One proton and five neutrons in the 0d5/2 shell with pairing and a quadrupole force: bounds on the lowest T = 2 level

One proton and five neutrons occupy one j = 5/2 orbit, a finite basis of 12 states, as in the simplest model of ²²F on a ¹⁶O core. In MeV,
H = −2 n₀ − 0.66 n₁ − 0.1 n₂ + 0.41 n₃ + 0.5 n₄ − 0.36 n₅,
where n_J counts the pairs of angular momentum J = 0, …, 5 (isospin 1 for even J, 0 for odd). The pair energies are those of a quadrupole–quadrupole attraction, rounded, with a further 1 MeV of attraction for J = 0. Bound E, the lowest of the five levels with isospin T = 2 and any total spin I.

Bounds are rounded outwards (lower ones down, upper ones up). Gaps and percentages come from the printed numbers.

⟨H⟩ depends only on the mean n_J ≥ 0, so minimizing it under any conditions that every state obeys bounds E from below. There are 6·5/2 = 15 pairs, so E ≥ 15·(−2) = −30. Written as a sum over pairs, T² fixes Y = n₀ + n₂ + n₄ at T(T + 1)/2 + 3·6·4/8 = 12. These sum rules give −25.98, at n₀ = 12 and n₁ = 3.

The square of the rank-k multipole operator (k = 1, …, 5) can't be negative. Recoupled into pairs, it is G_k = 6 + 2 Σ R_k(J) n_J ≥ 0, with R_k(J) = −6(−1)^J{5/2 5/2 J; 5/2 5/2 k} (a 6j symbol). The isovector one (k ≥ 1) is G′_k = 18 + 2 (Σ_(J even) − 3 Σ_(J odd)) R_k(J) n_J ≥ 0. The SO(5) quasi-spin Casimir gives n₀ = [(6 − v)(12 − v)/4 + t(t + 1) − 6]/6 at seniority v and reduced isospin t. State counting allows (v, t) = (2, 1) and (2, 0), with n₀ = 1 and 2/3, so 2/3 ≤ n₀ ≤ 1.

Of these 12 inequalities the minimum violates six. Each step imposes the violated one that raises the bound most. Only the closest runners-up are named.
1. Imposing n₀ ≤ 1 gives E ≥ −5.08, at n₀ = 1, n₁ = 3 and n₂ = 11. In its place, G₅ (which was −14) would give −8.42, G₁ (which was −23) would give −10.08 and G₃ (which was −20) would give −13.47.
2. G₄ = 6 + (42 n₀ − 6 n₁ − 21 n₂ + 19 n₃ − 7 n₄ + n₅)/21 is −27/7 there. Imposing G₄ ≥ 0 gives E ≥ −1.62, at n₀ = 1, n₂ = 74/7, n₃ = 3 and n₄ = 3/7. In its place, G₁ (which was −16) would give −1.87 and G′₅ (which was −4.7) would give −4.75.
3. G₁ = 6 − (70 n₀ + 62 n₁ + 46 n₂ + 22 n₃ − 10 n₄ − 50 n₅)/35 is −11.7 there. Imposing G₁ ≥ 0 gives E ≥ −1.61, at n₀ = 1, n₂ = 97/14, n₃ = 1/6, n₄ = 57/14 and n₅ = 17/6. In its place, G₅ (which was −2.9) would give −1.62.
4. G₅ = 6 − (462 n₀ − 330 n₁ + 165 n₂ − 55 n₃ + 11 n₄ − n₅)/231 is −12/11 there. Imposing G₅ ≥ 0 gives E ≥ −1.46, at n₀ = 1, n₁ = 6/13, n₂ = 566/91, n₄ = 435/91 and n₅ = 33/13. In its place, G′₁ (which was −3.8) would give −1.51.
Now all 12 hold, and G₄ is no longer tight. The linear program's multipliers give a certificate, in which no term after the first is negative in this sector. Using Σ n_J = 15,
H = −6599/4550 + (1541/1300) n₃ + (599/455) (1 − n₀) + (87/364) G₁ + (297/910) G₅ + (5233/4550) (Y − 12) ≥ −6599/4550.
Leaving out one group at a time, the linear program falls to −2.77 without seniority and to −1.62 without the odd-rank G_k, and can spare the G′_k or the even-rank G_k.

Trial states in this sector bound E from above. The best T = 2 vector in 6 determinants (6 ms), with n_J ≈ 1.00, 0.57, 3.75, 0.64, 7.25, 1.79, gives E ≤ 0.50. The best vector's excess of 1.96 MeV over −1.46 comes from the certificate's terms (multiplier times value in the unrounded state), led by (1541/1300)·0.639 for n₃ (39%), (297/910)·1.95 for G₅ (32%) and (87/364)·2.29 for G₁ (28%). The other 1% is rounding.

For O of the form a†a†a† (T1) or a†a†a (T2), the three-body terms of O†O + OO† ≥ 0 cancel, which leaves 25 matrix conditions on the n_J, of size ≤ 6. Step 4 violates nine, above all T2 at rank 7/2 and isospin 1/2. That one implies −18 n₀ + 179 n₁ − 45 n₂ + 197 n₃ + 28 n₄ − 64 n₅ ≥ 0, where step 4 has −244, and this cut alone gives −0.89. With all 25, a minimum (uncertified) has n_J ≈ 1.00, 0.78, 5.03, 0.36, 5.97, 1.86.
conditions | E ≥ | gap | time
sum rules | −25.98 | 1059% | <1 ms
linear program | −1.46 | 78% | <1 ms
+ T1 | −0.60 | 44% | 10 ms
+ T2 | −0.56 | 42% | 30 ms
Gaps to the upper bound are shares of the 2.5 MeV spread of the pair energies. So −0.56 ≤ E ≤ 0.50 MeV, with the lower bound from the T2 row, whose own certificate isn't printed.

At fixed I, Σ J(J + 1) n_J is fixed too, and each spin gets its own two lower bounds and upper bound.
I | levels | linear program | + T1, T2 | E ≤
1 | 1 | −0.08 | 0.37 | 1.98
2 | 1 | −1.29 | −0.43 | 1.09
3 | 1 | −0.08 | 0.55 | 0.91
4 | 1 | −0.81 | 0.02 | 0.50
5 | 1 | 0.08 | 1.07 | 1.69
The lowest T = 2 level lies at or below 0.50. Run on all 5 possible spins, the linear program excludes none. Adding T1 and T2 leaves I = 1, 2 or 4, the least bound among the rest being 0.55 at I = 3. The least of all the spins' bounds, at I = 2, sharpens the result to E ≥ −0.43 MeV.